Rydberg blockade on a 21-site patch of the kagome lattice, at detuning Δ = 1

21 atoms sit on a triangular grid of spacing 1 (dots are empty):
   1   2   .   .   .
 .   3   .   4   .
   5   6   7   8   9
10   .  11   .  12
  13  14  15  16  17
 .  18   .  19   .
  20  21   .   .   .
A radius of 1.3 blockades 32 pairs. No such pair may be doubly excited. In units of half the Rabi frequency, H = −Σ σˣᵢ − Δk on the allowed configurations, where k counts excited atoms and Δ = 1. Bound the lowest energy E₀.

Bounds, including those on Hψ/ψ, ⟨k⟩ and the cliques' levels, are rounded outwards (lower ones down, upper ones up). Widths come from the printed bounds.

Keeping the blockade only inside the cliques {1,2,3}, {4}, {5,10}, {6,7,11}, {8,9,12}, {13,14}, {15,16,19}, {17}, {18,20,21} enlarges the space, which can only lower the energy. Each clique is then a superatom whose drive grows as √size, with lowest level −(1 + √(1 + 4×3))/2 > −2.303, −(1 + √(1 + 4×2))/2 = −2 and −(1 + √(1 + 4×1))/2 > −1.619, so E₀ ≥ −5×2.303 − 2×2 − 2×1.619 = −18.753.

Off-diagonal elements are ≤ 0, so E₀ ≥ min Hψ/ψ for any ψ > 0 (Barta). The N(k) configurations with k excitations leave at most F(k) atoms free to be excited. Take ψ = 0.89ᵏ. Then Hψ/ψ (last column) is lowest for an excited set that leaves the most free:
k | N | such a set | its free atoms | F | −k/0.89 − k − 0.89F ≥
0 | 1 | {} | {1…21} | 21 | −18.69
1 | 21 | {1} | {4…21} | 18 | −18.15
2 | 178 | {4,9} | {1,2,3,5,6,10,11,13…21} | 16 | −18.49
3 | 787 | {4,9,17} | {1,2,3,5,6,10,11,13,14,15,18,19,20,21} | 14 | −18.84
4 | 1960 | {4,9,17,19} | {1,2,3,5,6,10,11,13,14,18,20,21} | 12 | −19.18
5 | 2777 | {1,4,9,17,19} | {5,6,10,11,13,14,18,20,21} | 9 | −18.63
6 | 2160 | {1,4,5,9,17,19} | {11,13,14,18,20,21} | 6 | −18.09
7 | 846 | {1,4,5,9,11,17,19} | {13,18,20,21} | 4 | −18.43
8 | 145 | {1,4,5,9,11,13,17,19} | {20,21} | 2 | −18.77
9 | 8 | {1,4,5,9,11,13,17,19,20} | {} | 0 | −19.12
So this ψ gives E₀ ≥ −19.18. From above, ψ = 0.9ᵏ weights the rows by N×0.81ᵏ ≈ 1, 17.0, 117, 418, 844, 968, 610, 194, 26.9, 1.20. The unrounded weights give ⟨k⟩ ≥ 4.680, so E₀ ≤ −(1 + 2/0.9)⟨k⟩ ≤ −15.08.

Now let ψ be any function of k. Barta gives E₀ ≥ −18.55 if every ratio r(k) = ψ(k+1)/ψ(k) has F(k)r(k) ≤ 18.55 − k − k/r(k−1). Rounding each down:
  r(0) = 18.55/21 → 0.883
  r(1) = (18.55 − 1 − 1/0.883)/18 → 0.912
  r(2) = (18.55 − 2 − 2/0.912)/16 → 0.897
  r(3) = (18.55 − 3 − 3/0.897)/14 → 0.871
  r(4) = (18.55 − 4 − 4/0.871)/12 → 0.829
  r(5) = (18.55 − 5 − 5/0.829)/9 → 0.835
  r(6) = (18.55 − 6 − 6/0.835)/6 → 0.894
  r(7) = (18.55 − 7 − 7/0.894)/4 → 0.93
  r(8) = (18.55 − 8 − 8/0.93)/2 → 0.973
and finally 18.55 − 9 − 9/0.973 ≈ 0.30 ≥ 0. This is a tridiagonal eigenproblem with squared off-diagonals (k+1)F(k) = 21, 36, 48, 56, 60, 54, 42, 32, 18. Rayleigh's upper bound replaces F(k) by its mean (k+1)N(k+1)/N(k), giving 21, 2²×178/21 ≈ 33.9, 3²×787/178 ≈ 39.8, 4²×1960/787 ≈ 39.8, 5²×2777/1960 ≈ 35.4, 6²×2160/2777 ≈ 28.0, 7²×846/2160 ≈ 19.2, 8²×145/846 ≈ 11.0, 9²×8/145 ≈ 4.47.

Or each excited atom brings its own factor:
atoms | neighbours | factor | true occupation ≈
1, 2, 20, 21 | 1: {2,3} | 0.93 | 0.31
4, 19 | 4: {7,8} | 1.23 | 0.61
9, 17 | 9: {8,12} | 1.28 | 0.64
10 | 10: {5,13} | 1.02 | 0.31
5, 13 | 5: {3,6,10} | 0.95 | 0.27
3, 18 | 3: {1,2,5,6} | 0.47 | 0.03
6, 14 | 6: {3,5,7,11} | 0.9 | 0.26
7, 15 | 7: {4,6,8,11} | 0.54 | 0.04
8, 16 | 8: {4,7,9,12} | 0.39 | 0.02
11 | 11: {6,7,14,15} | 0.91 | 0.25
12 | 12: {8,9,16,17} | 0.39 | 0.02
Of the 8883 configurations, none is worse than the first of these three:
  none excited, all free: −4×0.93 − 2×0.47 − 2×1.23 − 2×0.95 − 2×0.9 − 2×0.54 − 3×0.39 − 2×1.28 − 1.02 − 0.91 ≥ −17.560
  {1,4,5,11,12,13,19,20} excited, none free: −8 − 2/0.93 − 2/1.23 − 2/0.95 − 1/0.91 − 1/0.39 ≥ −17.545
  {1,4,6,10,12,14,19,20} excited, none free: −8 − 2/0.93 − 2/1.23 − 2/0.9 − 1/1.02 − 1/0.39 ≥ −17.544
So E₀ ≥ −17.560, against −19.18 with one factor.

Barta's and Rayleigh's bounds, each optimized separately, with parameters counted after symmetry and widths relative to the 6.9864 that driving provably gains below −9:
  ψ(k), from the two tridiagonal eigenvalues (9 parameters): [−18.5421, −15.1334], 49%
  a factor per excited atom (11 parameters, 0.2 s): [−17.5419, −15.8861], 24%
  × a function of k (19 parameters, 0.2 s): [−17.0434, −15.8960], 16%
  × a factor per free atom (27 parameters, 0.8 s): [−16.1999, −15.9743], 3.2%
  × pair factors at distance 2 in the blockade graph (42 parameters, 2 s): [−16.1289, −15.9772], 2.2%
  eigenvector (all 8883 configurations): [−15.9865, −15.9864]

Elsewhere ψ(k) gives [−4.58, −4.36] at Δ = −4, [−13.60, −11.15] at Δ = 0, [−24.79, −20.94] at Δ = 2 and [−180.90, −180.22] at Δ = 20. For large Δ the ends approach −9Δ − 18/Δ and −9Δ − 4.47/Δ.